Closed-walk bounds for the Kitaev model on a modulated honeycomb lattice, K = (3, 2)

Spins 1/2, with their three Pauli matrices Γ, sit on an infinite honeycomb lattice with a periodic pattern of couplings. Its 2D cell has six sites (A1 to A3, B, C1, C2), and B(0,−1) is B shifted by (0,−1) cells. Each cell's nine bonds form two symmetry classes:
class 1, K₁ = 3: A1–B, A2–B(0,−1), A3–B (making three-arm stars)
class 2, K₂ = 2: A1–C1, A1–C2(1,0), A2–C1, A2–C2, A3–C1(−1,1), A3–C2 (making a connected net)
A site uses a different Γ for each of its bonds in H = Σ K ΓᵢΓⱼ. Bound the ground-state energy per site, e, without assuming a flux sector.

Bounds are rounded outwards (lower ones down, upper ones up), and any percentage after “over” down. Gaps come from the printed bounds.

Kitaev's mapping turns H into free Majorana fermions with conserved bond signs uᵢⱼ = −uⱼᵢ = ±1. For the best signs, e = −⟨|ε|⟩/2, averaged over the eigenvalues ε of Mᵢⱼ = iKuᵢⱼ. Row sums show |ε| ≤ 9. The moments μₙ = ⟨εⁿ⟩ count closed walks, and odd loops cancel against their reverses. Let w₁, w₂, w₃ be the mean product of iu around these loops, from −1 (π flux) to 1:
w₁: A1–B–A3–C2–A2–C1, three hexagons a cell
w₂: A1–B–A3–C2–A2–C1–A3(1,−1)–B(1,−1)–A2(1,0)–C2(1,0), six decagons a cell
w₃: A1–C1–A2–C2–A3–B–A2(0,1)–C1(0,1)–A3(1,0)–C2(1,0), three decagons a cell
With ΣK² = 17 at A1, 27 at B and 12 at C1,
  μ₂ = 17
  μ₄ = 515
  μ₆ = 18153 + 864w₁
  μ₈ = 679963 + 78336w₁
  μ₁₀ = 26283057 + 5101920w₁ + 103680w₂ + 23040w₃

Cauchy–Schwarz gives e ≥ −√μ₂/2 ≥ −2.0616. An even polynomial that touches t = |ε| from above at 3 and 6 uses more:
  32076 + 6075t² − 108t⁴ + t⁶ − 26244t = (t − 3)²(t − 6)²(99 + 18t + t²) ≥ 0.
Averaging gives 26244⟨|ε|⟩ ≤ 97884 + 864w₁, which is at most 98748, at w₁ = 1. So e ≥ −2743/1458 > −1.8814.

For a trial sector, take u = 1 along each bond as listed, but −1 on A1–C1 and A2–C2, repeated in every cell. Then w₁ = 1, w₂ = 1 and w₃ = 1, and this sector has μ₄ = 515 and μ₆ = 19017. Hölder's inequality gives e ≤ −√(μ₂³/μ₄)/2 ≤ −1.5443, and polynomials under |ε| of degree 8, 12, 16, 20 and 60 give −1.7465, −1.8033, −1.8215, −1.8313 and −1.8413. An uncertified band sum is −1.8420.

Any even polynomial above |ε| on [0, 9] bounds e from below once every loop is given its worst flux. A linear program picks one of each degree, and Sturm's theorem checks it. The last two columns describe the uncertified optimum, and like the gap they use the loop relations.
degree | loop types | e ≥ | with loop relations | relative gap to −1.8413 | touches at t | w₁, w₂, w₃
2 | 0 | −2.0616 | −2.0616 | 12% | 4.1 | –
4 | 0 | −1.9744 | −1.9744 | 7.2% | 3.7, 9.0 | –
6 | 1 | −1.8764 | −1.8764 | 1.9% | 2.6, 6.2 | 1
8 | 1 | −1.8692 | −1.8692 | 1.5% | 2.5, 6.1, 9.0 | 1
10 | 3 | −1.8567 | −1.8567 | 0.84% | 2.2, 4.9, 6.6 | 1, 1, 1
12 | 6 | −1.8551 | −1.8546 | 0.72% | 2.1, 4.6, 6.5, 9.0 | 1, 1, 1
14 | 15 | −1.8513 | −1.8484 | 0.39% | 1.7, 3.5, 5.8, 6.9 | 1, 1, 1
16 | 27 | −1.8513 | −1.8476 | 0.34% | 1.7, 3.3, 5.7, 6.8, 9.0 | 1, 1, 1
18 | 79 | −1.8513 | −1.8460 | 0.26% | 1.5, 3.1, 5.1, 6.2, 7.0 | 1, 1, 1
20 | 174 | −1.8513 | −1.8457 | 0.24% | 1.5, 3.0, 4.9, 6.1, 6.9, 9.0 | 1, 1, 1
The 15734 loop relations at degree 20 are among the linear inequalities that follow when two loops' signs fix that of a third.

The best lower bound is the table's entry for degree 20 with loop relations, from a separate polynomial that isn't printed. So −1.8457 ≤ e ≤ −1.8413. At degree 20 with the loop relations, w₁ ≤ 0.87 would force e ≥ −1.8412, so over 93% of those hexagons have zero flux; and w₂ ≤ 0.79 would force e ≥ −1.8411, so over 89% of those decagons have zero flux; and w₃ ≤ 0.77 would force e ≥ −1.8411, so over 88% of those decagons have zero flux.